# A lower bound from local energies: one N–O σ bond and two lone pairs of ammonia oxide with its N–O bond stretched to 1.85 Å

Ammonia oxide (H₃NO, SMILES [NH3+][O-]), with its N–O bond stretched from 1.35 to 1.85 Å. Its heavy atoms lie along y. We keep 6 electrons in 4 atom-centred combinations of RHF/6-31G orbitals, and freeze the other 12. They are 1 = sp(N→O), 2 = p(O→N), 3 = px(O), 4 = pz(O). Only the Coulomb integrals (pp|qq) and the larger exchange integrals (pq|pq) are kept, and the mean field of the others is included in h.

H = Σ h_pq E_pq + ½ Σ (pq|rs) (E_pq E_rs − δ_qr E_ps), where E_pq = a†_p↑ a_q↑ + a†_p↓ a_q↓. It is defined by these rounded integrals, in units of 10 millihartree, with h_pq = h_qp and (pq|rs) = (qp|rs) = (rs|pq). Any others are zero.
h11 = −254, h22 = −348, h33 = −337, h44 = −337, h12 = −18
(11|11) = 80, (11|22) = 37, (11|33) = 33, (11|44) = 33, (22|22) = 83, (22|33) = 72, (22|44) = 72, (33|33) = 78, (33|44) = 70, (44|44) = 78
(23|23) = 4, (24|24) = 4, (34|34) = 4

Proved bounds are rounded outwards, and the gaps between them come from the printed numbers. Means, estimates and other approximate numbers below are rounded one at a time, so a list of them can miss its exact total in the last digit, and one that shows as zero may just be small. The bounds and gains that are used to compare choices come from unrounded coefficients, so a proof with rounded ones can differ from them. Choices that are combined are tuned again together, so their gains do not simply add.

The aim is to bound the lowest energy E with three up and three down electrons from below, using only a guess at the sizes of the ground state's amplitudes.

## A trial state

For an upper bound use a Gutzwiller state ψ. Start from the determinant with these molecular orbitals, given as unnormalized combinations of orbitals 1 to 4:
two electrons in each of (5, 2, 0, 0), (0, 0, 1, 0) and (0, 0, 0, 1)
Expand it in occupations of the original orbitals, and multiply each term by g_p for every doubly occupied p, with g = (0.65, 0.65, 1, 1).
Let z1 be the number of electrons in orbital 1 minus one, m1 its up electrons minus its down electrons, and so on. Summing exactly over the determinants of ψ gives, after rounding,
⟨z⟩ ≈ (0.55, −0.55, 1.00, 1.00)
⟨z²⟩ ≈ (0.58, 0.58, 1.00, 1.00)
The off-diagonal elements of h contribute −28.82 to its energy and the rest of H −1077.73, both rounded up, so E ≤ −1106.55.

## One square for each pair of determinants

Choose any positive number u_I for each determinant I. If H connects I and J by the element t, take the vector v = u_J |I⟩ ± u_I |J⟩, with the sign of t. The nonnegative operator |t| v v†/(u_I u_J) has that same element, and has |t| u_J/u_I and |t| u_I/u_J on its diagonal. Subtracting one of these for every such pair leaves a diagonal operator, with the values
e_I = H_II − Σ_J |H_IJ| u_J/u_I, summed over J ≠ I.
So E is at least the lowest of these local energies, which is Barta's inequality. The off-diagonal elements of H are the h_pq, for an electron that moves between p and q, and the exchange integrals (pq|pq), for two opposite spins that change places or a pair that moves. Measure the local energies from −1089, the lowest H_II, and write a determinant by what each orbital holds.

Taking every u = 1 gives Gershgorin's bound.

The lowest local energies are those of these determinants, and of any with the same sum:
|2↑2↓⟩: 0 − 18 − 4 = −22
|2022⟩: 5 − 2·18 − 2·4 = −39
|↑↓22⟩: 16 − 2·18 = −20
So E ≥ −1089 − 39 = −1128. The mean local energy, weighted by u², is about −4.94.
That mean is the energy of u itself when the signs are ignored, so no choice of u can give a bound above it.

## Improving the guess

Raising u for a determinant raises its own local energy and lowers its neighbours'. So u should grow where the local energy is lowest. Take u to be a product of factors g^f, like a Jastrow factor, where each f is a simple function of the occupations. These are the families to try:
- each orbital's charge: z1, z2, z3, z4
- Gutzwiller factors: z1², z2², z3², z4²
- spins across the strong hops: m1 m2
- charges across the strong hops: z1 z2
- both ends of a strong hop charged: z1² z2²
- other pairs of charges: z1 z3, z2 z3, z2 z4, z3 z4
- other coupled spins: m2 m3, m2 m4, m3 m4
A family is promising if it accounts for much of the variation in the local energy. So each round shows the share of its variance, weighted by u², that a least-squares fit gains from the family. But the bound depends only on the lowest local energies, so a family helps only if it tells those determinants from their neighbours. The last column is the lowest local energy with that family added, when all the g are tuned to make it highest (computed, not proved). We take the best by that column, for up to four rounds. After each choice we tune the g with a preference for values near 1, round them, and then adjust them in steps of 0.01 to raise the bound. That preference, as well as the rounding, can leave the bound below the value in the table.

## Round 1

| family | share of the variance | lowest local energy |
| --- | --- | --- |
| each orbital's charge | 65% | −22.0 |
| Gutzwiller factors | 29% | −30.7 |
| spins across the strong hops | 5% | −30.7 |
| charges across the strong hops | 1% | −29.0 |
| both ends of a strong hop charged | 16% | −30.7 |
| other pairs of charges | 67% | −22.0 |
| other coupled spins | 15% | −39.0 |

Take each orbital's charge. Tuning, rounding and adjusting the g gives
u = 0.78^(z1) · 0.56^(z2) · 1.52^(z3) · 1.52^(z4)

The lowest local energies are those of these determinants, and of any with the same sum, where the ratios are shown rounded:
|2022⟩: 5 − 36·0.7179 − 8·0.1357 ≈ −21.93
|2202⟩: 12 − 4·7.367 − 4·1.000 ≈ −21.47
|↑↓22⟩: 16 − 18·1.3929 − 18·0.7179 ≈ −21.99
So E ≥ −1089 − 22 = −1111. The mean local energy, weighted by u², is about −12.23.

## Round 2

| family | share of the variance | lowest local energy |
| --- | --- | --- |
| Gutzwiller factors | 52% | −18.2 |
| spins across the strong hops | 41% | −19.0 |
| charges across the strong hops | 41% | −19.0 |
| both ends of a strong hop charged | 35% | −19.0 |
| other pairs of charges | 4% | −22.0 |
| other coupled spins | 3% | −22.0 |

Take Gutzwiller factors. Tuning, rounding and adjusting the g gives
u = 1.23^(z1) · 0.5^(z2) · 1.28^(z3) · 1.28^(z4) · 0.73^(z1²) · 0.91^(z2²)

The lowest local energies are those of these determinants, and of any with the same sum, where the ratios are shown rounded:
|2022⟩: 5 − 36·0.6119 − 8·0.1526 ≈ −18.25
|2202⟩: 12 − 4·6.5536 − 4·1.0000 ≈ −18.21
|↑↓22⟩: 16 − 18·1.6342 − 18·0.2700 ≈ −18.28
So E ≥ −1089 − 18.28 = −1107.28. The mean local energy, weighted by u², is about −16.54.

## Round 3

| family | share of the variance | lowest local energy |
| --- | --- | --- |
| spins across the strong hops | 19% | −18.2 |
| charges across the strong hops | 19% | −18.2 |
| both ends of a strong hop charged | 19% | −18.2 |
| other pairs of charges | 19% | −18.2 |
| other coupled spins | 19% | −18.2 |

None of these beats the previous table's best by more than 2 millihartree, so stop.

## Where the slack is

The bound is about 0.73 below the upper bound. In ψ the squares account for 0.69 of that, and local energies above the lowest for 0.03. Rounding accounts for the remaining 0.01. A perfect u would give about −1107.25 (computed, not proved), which is the lowest energy if every off-diagonal element of H is made negative. The rest of the way to E is the price of ignoring the signs, which can't all be favourable around every loop of moves.

## Result

So −1107.28 ≤ E ≤ −1106.55 is proved for this Hamiltonian. The window is 0.73 wide (about 7.3 millihartree). Diagonalizing in floating point gives E ≈ −1107.09, which isn't part of the proof.

# The same method for one Si–O π bond and three lone pairs of molecular silicon dioxide with its Si–O3 bond stretched to 1.70 Å

Molecular silicon dioxide (O₂Si, SMILES O=[Si]=O, with its heavy atoms numbered from the left), with its Si–O3 bond stretched from 1.49 to 1.70 Å. It lies along z. Bond lengths in Å: O1–Si 1.49. We keep 8 electrons in 5 atom-centred combinations of RHF/cc-pVDZ orbitals, and freeze the other 22. They are 1 = s(O3), 2 = px(O1), 3 = px(Si), 4 = px(O3), 5 = py(O3). Only the Coulomb integrals (pp|qq) and the larger exchange integrals (pq|pq) are kept, and the mean field of the others is included in h.

H = Σ h_pq E_pq + ½ Σ (pq|rs) (E_pq E_rs − δ_qr E_ps), where E_pq = a†_p↑ a_q↑ + a†_p↓ a_q↓. It is defined by these rounded integrals, in units of 10 millihartree, with h_pq = h_qp and (pq|rs) = (qp|rs) = (rs|pq). Any others are zero.
h11 = −467, h22 = −224, h33 = −215, h44 = −412, h55 = −396, h23 = −12, h24 = 3, h34 = −10
(11|11) = 83, (11|22) = 16, (11|33) = 24, (11|44) = 73, (11|55) = 67, (22|22) = 77, (22|33) = 29, (22|44) = 17, (22|55) = 18, (33|33) = 39, (33|44) = 27, (33|55) = 27, (44|44) = 76, (44|55) = 64, (55|55) = 67
(14|14) = 13, (15|15) = 11, (45|45) = 3

The aim is to bound the lowest energy E with four up and four down electrons from below, using only a guess at the sizes of the ground state's amplitudes.

## A trial state

For an upper bound use a Gutzwiller state ψ. Start from the determinant with these molecular orbitals, given as unnormalized combinations of orbitals 1 to 5:
two electrons in each of (1, 0, 0, 0, 0), (0, 20, 5, −1, 0), (0, −1, 4, 20, 0) and (0, 0, 0, 0, 1)
Expand it in occupations of the original orbitals, and multiply each term by g_p for every doubly occupied p, with g = (0.7, 0.5, 1, 0.5, 0.7).
Summing exactly over the determinants of ψ gives, after rounding,
⟨z⟩ ≈ (1.00, 0.67, −0.43, 0.76, 1.00)
⟨z²⟩ ≈ (1.00, 0.68, 0.55, 0.77, 1.00)
The off-diagonal elements of h contribute −29.26 to its energy and the rest of H −1719.44, both rounded up, so E ≤ −1748.70.

## One square for each pair of determinants

The off-diagonal elements of H are the h_pq, for an electron that moves between p and q, and the exchange integrals (pq|pq), for two opposite spins that change places or a pair that moves. Measure the local energies from −1729, the lowest H_II, and write a determinant by what each orbital holds.

Taking every u = 1 gives Gershgorin's bound.

The lowest local energies are those of these determinants, and of any with the same sum:
|22022⟩: 0 − 2·12 − 2·10 = −44
|2↑↓22⟩: 15 − 2·12 − 10 − 3 = −22
|22↑↓2⟩: 16 − 2·10 − 12 − 3 = −19
So E ≥ −1729 − 44 = −1773. The mean local energy, weighted by u², is about 46.52.

## Improving the guess

Take u to be a product of factors g^f, like a Jastrow factor, where each f is a simple function of the occupations. These are the families to try:
- each orbital's charge: z1, z2, z3, z4, z5
- Gutzwiller factors: z1², z2², z3², z4², z5²
- spins across the strong hops: m2 m3, m3 m4
- charges across the strong hops: z2 z3, z3 z4
- both ends of a strong hop charged: z2² z3², z3² z4²
- other pairs of charges: z1 z3, z1 z4, z1 z5, z3 z5, z4 z5
- other coupled spins: m1 m4, m1 m5, m2 m4, m4 m5
The last column is the lowest local energy with that family added, when all the g are tuned to make it highest (computed, not proved).

## Round 1

| family | share of the variance | lowest local energy |
| --- | --- | --- |
| each orbital's charge | 92% | −21.2 |
| Gutzwiller factors | 65% | −28.1 |
| spins across the strong hops | 25% | −32.4 |
| charges across the strong hops | 65% | −27.3 |
| both ends of a strong hop charged | 41% | −31.5 |
| other pairs of charges | 75% | −21.2 |
| other coupled spins | 40% | −44.0 |

Take each orbital's charge. Tuning, rounding and adjusting the g gives
u = 1.17^(z2) · 0.61^(z3) · 1.4^(z4)

The lowest local energies are those of these determinants, and of any with the same sum, where the ratios are shown rounded:
|22022⟩: 0 − 24·0.5214 − 20·0.4357 ≈ −21.23
|2↑↓22⟩: 15 − 12·1.918 − 12·0.521 − 10·0.436 − 3·0.836 ≈ −21.14
|22↑↓2⟩: 16 − 10·2.295 − 12·0.521 − 10·0.436 − 3·1.197 ≈ −21.15
So E ≥ −1729 − 21.23 = −1750.23. The mean local energy, weighted by u², is about 24.84.

## Round 2

| family | share of the variance | lowest local energy |
| --- | --- | --- |
| Gutzwiller factors | 4% | −19.8 |
| spins across the strong hops | 0% | −21.1 |
| charges across the strong hops | 0% | −21.1 |
| both ends of a strong hop charged | 5% | −21.2 |
| other pairs of charges | 3% | −21.2 |
| other coupled spins | 2% | −21.2 |

Take Gutzwiller factors. Tuning, rounding and adjusting the g gives
u = 1.28^(z1) · 1.24^(z2) · 0.43^(z3) · 1.34^(z4) · 1.08^(z5) · 0.71^(z2²) · 1.01^(z3²) · 0.76^(z4²)

The lowest local energies are those of these determinants, and of any with the same sum, where the ratios are shown rounded:
|22022⟩: 0 − 24·0.4836 − 20·0.4181 ≈ −19.97
|22↑↓2⟩: 16 − 10·2.392 − 12·0.493 − 3·1.157 − 10·0.246 ≈ −19.77
|2↑2↓2⟩: 31 − 12·2.0272 − 10·2.3449 − 3·0.5831 − 3·0.4993 ≈ −20.02
So E ≥ −1729 − 20.03 = −1749.03. The mean local energy, weighted by u², is about −0.94.

## Round 3

| family | share of the variance | lowest local energy |
| --- | --- | --- |
| spins across the strong hops | 4% | −19.8 |
| charges across the strong hops | 4% | −19.8 |
| both ends of a strong hop charged | 4% | −19.8 |
| other pairs of charges | 4% | −19.8 |
| other coupled spins | 4% | −19.8 |

None of these beats the previous table's best by more than 2 millihartree, so stop.

## Where the slack is

The bound is about 0.33 below the upper bound. In ψ the squares account for 0.13 of that, and local energies above the lowest for 0.19. Rounding accounts for the remaining 0.01. A perfect u would give about −1748.76 (computed, not proved), which is the lowest energy if every off-diagonal element of H is made negative. That is E itself, to these digits, so the fermions' signs cost nothing here.

## Result

So −1749.03 ≤ E ≤ −1748.70 is proved for this Hamiltonian. The window is 0.33 wide (about 3.3 millihartree). Diagonalizing in floating point gives E ≈ −1748.76, which isn't part of the proof.

# The same method for 5 electrons in 4 orbitals of the radical C=N[NH]

The radical CH₃N₂ (SMILES C=N[NH], with its heavy atoms numbered from the left). Bond lengths in Å: C–N2 1.26; N2–N3 1.25. We keep 5 electrons in 4 atom-centred combinations of ROHF/6-31G orbitals of the doublet, and freeze the other 18. They are 1 = sp(N2), 2 = p(N3), 3 = p(C), 4 = p(N2). Only the Coulomb integrals (pp|qq) and the larger exchange integrals (pq|pq) are kept, and the mean field of the others is included in h. Off-diagonal elements of h that are smaller than 20 millihartree are dropped.

H = Σ h_pq E_pq + ½ Σ (pq|rs) (E_pq E_rs − δ_qr E_ps), where E_pq = a†_p↑ a_q↑ + a†_p↓ a_q↓. It is defined by these rounded integrals, in units of 5 millihartree, with h_pq = h_qp and (pq|rs) = (qp|rs) = (rs|pq). Any others are zero.
h11 = −492, h22 = −371, h33 = −325, h44 = −482, h12 = −25, h23 = 4, h24 = −19, h34 = −36
(11|11) = 144, (11|22) = 68, (11|33) = 66, (11|44) = 128, (22|22) = 137, (22|33) = 46, (22|44) = 72, (33|33) = 116, (33|44) = 70, (44|44) = 148
(14|14) = 10

The aim is to bound the lowest energy E with three up and two down electrons from below, using only a guess at the sizes of the ground state's amplitudes.

## A trial state

For an upper bound use a Gutzwiller state ψ. Start from the determinant with these molecular orbitals, given as unnormalized combinations of orbitals 1 to 4:
two electrons in each of (45, 50, −13, −2) and (−4, 16, 50, 41)
one up electron in (25, −20, 10, −2)
Expand it in occupations of the original orbitals, and multiply each term by g_p for every doubly occupied p, with g = (1, 0.45, 0.5, 0.9).
Summing exactly over the determinants of ψ gives, after rounding,
⟨z⟩ ≈ (0.75, 0.19, 0.00, 0.06)
⟨z²⟩ ≈ (0.75, 0.24, 0.31, 0.34)
The off-diagonal elements of h contribute −96.17 to its energy and the rest of H −1284.69, both rounded up, so E ≤ −1380.86.

## One square for each pair of determinants

The off-diagonal elements of H are the h_pq, for an electron that moves between p and q, and the exchange integrals (pq|pq), for two opposite spins that change places or a pair that moves. Measure the local energies from −1316, the lowest H_II, and write a determinant by what each orbital holds.

Taking every u = 1 gives Gershgorin's bound.

The lowest local energies are those of these determinants, and of any with the same sum:
|2↑↑↓⟩: 0 − 2·36 − 2·19 − 25 = −135
|2↑↓↑⟩: 0 − 2·36 − 25 − 2·4 = −105
|↑↓↑2⟩: 22 − 2·25 − 36 − 19 − 2·4 = −91
So E ≥ −1316 − 135 = −1451. The mean local energy, weighted by u², is about −37.63.

## Improving the guess

Take u to be a product of factors g^f, like a Jastrow factor, where each f is a simple function of the occupations. These are the families to try:
- each orbital's charge: z1, z2, z3, z4
- Gutzwiller factors: z1², z2², z3², z4²
- each orbital's spin: m1, m2, m3, m4
- spins across the strong hops: m1 m2, m2 m4, m3 m4
- charges across the strong hops: z1 z2, z2 z4, z3 z4
- both ends of a strong hop charged: z1² z2², z2² z4², z3² z4²
- other pairs of charges: z1 z3, z1 z4, z2 z3
- other coupled spins: m1 m4, m2 m3
The last column is the lowest local energy with that family added, when all the g are tuned to make it highest (computed, not proved).

## Round 1

| family | share of the variance | lowest local energy |
| --- | --- | --- |
| each orbital's charge | 33% | −120.4 |
| Gutzwiller factors | 55% | −85.3 |
| each orbital's spin | 4% | −109.0 |
| spins across the strong hops | 32% | −94.0 |
| charges across the strong hops | 20% | −104.7 |
| both ends of a strong hop charged | 38% | −96.0 |
| other pairs of charges | 17% | −135.0 |
| other coupled spins | 2% | −118.8 |

Take Gutzwiller factors. Tuning, rounding and adjusting the g gives
u = 1.11^(z1²) · 0.67^(z2²) · 0.88^(z3²) · 0.79^(z4²)

The lowest local energies are those of these determinants, and of any with the same sum, where the ratios are shown rounded:
|2↑↑↓⟩: 0 − 72·0.6952 − 38·0.5293 − 25·0.6036 ≈ −85.26
|↑202⟩: 73 − 72·1.4384 − 25·1.6567 − 8·1.6961 ≈ −85.55
|20↑2⟩: 99 − 38·1.8893 − 50·1.3446 − 36·1.1139 − 4·1.3134 ≈ −85.38
So E ≥ −1316 − 85.56 = −1401.56. The mean local energy, weighted by u², is about −45.68.

## Round 2

| family | share of the variance | lowest local energy |
| --- | --- | --- |
| each orbital's charge | 45% | −83.3 |
| each orbital's spin | 2% | −82.3 |
| spins across the strong hops | 14% | −77.5 |
| charges across the strong hops | 48% | −79.5 |
| both ends of a strong hop charged | 5% | −79.8 |
| other pairs of charges | 28% | −84.4 |
| other coupled spins | 6% | −80.7 |

Take spins across the strong hops. Tuning, rounding and adjusting the g gives
u = 0.95^(z1²) · 0.63^(z2²) · 1.06^(z3²) · 1.13^(z4²) · 1.19^(m1 m2) · 0.92^(m2 m4) · 0.6^(m3 m4)

The lowest local energies are those of these determinants, and of any with the same sum, where the ratios are shown rounded:
|2↑↑↓⟩: 0 − 72·0.6612 − 25·0.6101 − 38·0.3930 ≈ −77.79
|2↑↓↑⟩: 0 − 72·0.781 − 25·0.721 − 8·0.436 ≈ −77.75
|↑↓↑2⟩: 22 − 36·1.0196 − 50·0.7122 − 19·1.1058 − 8·0.7947 ≈ −77.68
So E ≥ −1316 − 77.8 = −1393.8. The mean local energy, weighted by u², is about −47.42.

## Round 3

| family | share of the variance | lowest local energy |
| --- | --- | --- |
| each orbital's charge | 51% | −75.3 |
| each orbital's spin | 1% | −77.3 |
| charges across the strong hops | 56% | −71.5 |
| both ends of a strong hop charged | 2% | −73.9 |
| other pairs of charges | 37% | −75.7 |
| other coupled spins | 1% | −77.3 |

Take charges across the strong hops. Tuning, rounding and adjusting the g gives
u = 1.23^(z1²) · 0.71^(z2²) · 0.6^(z3²) · 0.99^(z4²) · 1.02^(m1 m2) · 0.91^(m2 m4) · 0.64^(m3 m4) · 1.02^(z1 z2) · 1.11^(z2 z4) · 0.56^(z3 z4)

The lowest local energies are those of these determinants, and of any with the same sum, where the ratios are shown rounded:
|2↑↓↑⟩: 0 − 72·0.7460 − 25·0.6343 − 4·0.3056 − 4·0.2937 ≈ −71.97
|↑↓↑2⟩: 22 − 25·0.9694 − 36·0.6660 − 19·1.1430 − 25·0.7868 − 4·0.8613 − 4·0.2192 ≈ −71.92
|↑2↑↓⟩: 48 − 25·1.9037 − 36·0.7535 − 36·0.6116 − 19·0.8749 − 10·0.4096 − 4·0.6062 ≈ −71.88
So E ≥ −1316 − 71.97 = −1387.97. The mean local energy, weighted by u², is about −61.52.

## Round 4

| family | share of the variance | lowest local energy |
| --- | --- | --- |
| each orbital's charge | 21% | −69.8 |
| each orbital's spin | 1% | −71.0 |
| both ends of a strong hop charged | 0% | −71.1 |
| other pairs of charges | 21% | −69.8 |
| other coupled spins | 1% | −71.0 |

Take each orbital's charge. Tuning, rounding and adjusting the g gives
u = 0.78^(z1²) · 0.69^(z2²) · 0.64^(z3²) · 1.08^(m1 m2) · 0.92^(m2 m4) · 0.6^(m3 m4) · 0.89^(z1 z2) · 1.12^(z2 z4) · 0.57^(z3 z4) · 1.54^(z1) · 0.96^(z2) · 0.81^(z3) · 0.83^(z4)

The lowest local energies are those of these determinants, and of any with the same sum, where the ratios are shown rounded:
|2↑↑↓⟩: 0 − 36·0.63509 − 36·0.60485 − 25·0.50733 − 19·0.35007 − 19·0.33036 ≈ −70.25
|2↑↓↑⟩: 0 − 36·0.7503 − 36·0.7146 − 25·0.5994 − 4·0.3038 − 4·0.2730 ≈ −70.03
|↓2↑↑⟩: 48 − 25·1.9711 − 19·1.9337 − 10·2.7778 − 4·1.1111 ≈ −70.24
So E ≥ −1316 − 70.25 = −1386.25. The mean local energy, weighted by u², is about −65.55.

## Where the slack is

The bound is about 5.39 below the upper bound. In ψ the squares account for 3.95 of that, and local energies above the lowest for 1.43. Rounding accounts for the remaining 0.01. A perfect u would make all the local energies equal, and give about −1383.52 (computed, not proved), which is the lowest energy if every off-diagonal element of H is made negative. The rest of the way to E is the price of ignoring the signs, which can't all be favourable around every loop of moves.

## Result

So −1386.25 ≤ E ≤ −1380.86 is proved for this Hamiltonian. The window is 5.39 wide (about 27 millihartree). Diagonalizing in floating point gives E ≈ −1381.28, which isn't part of the proof.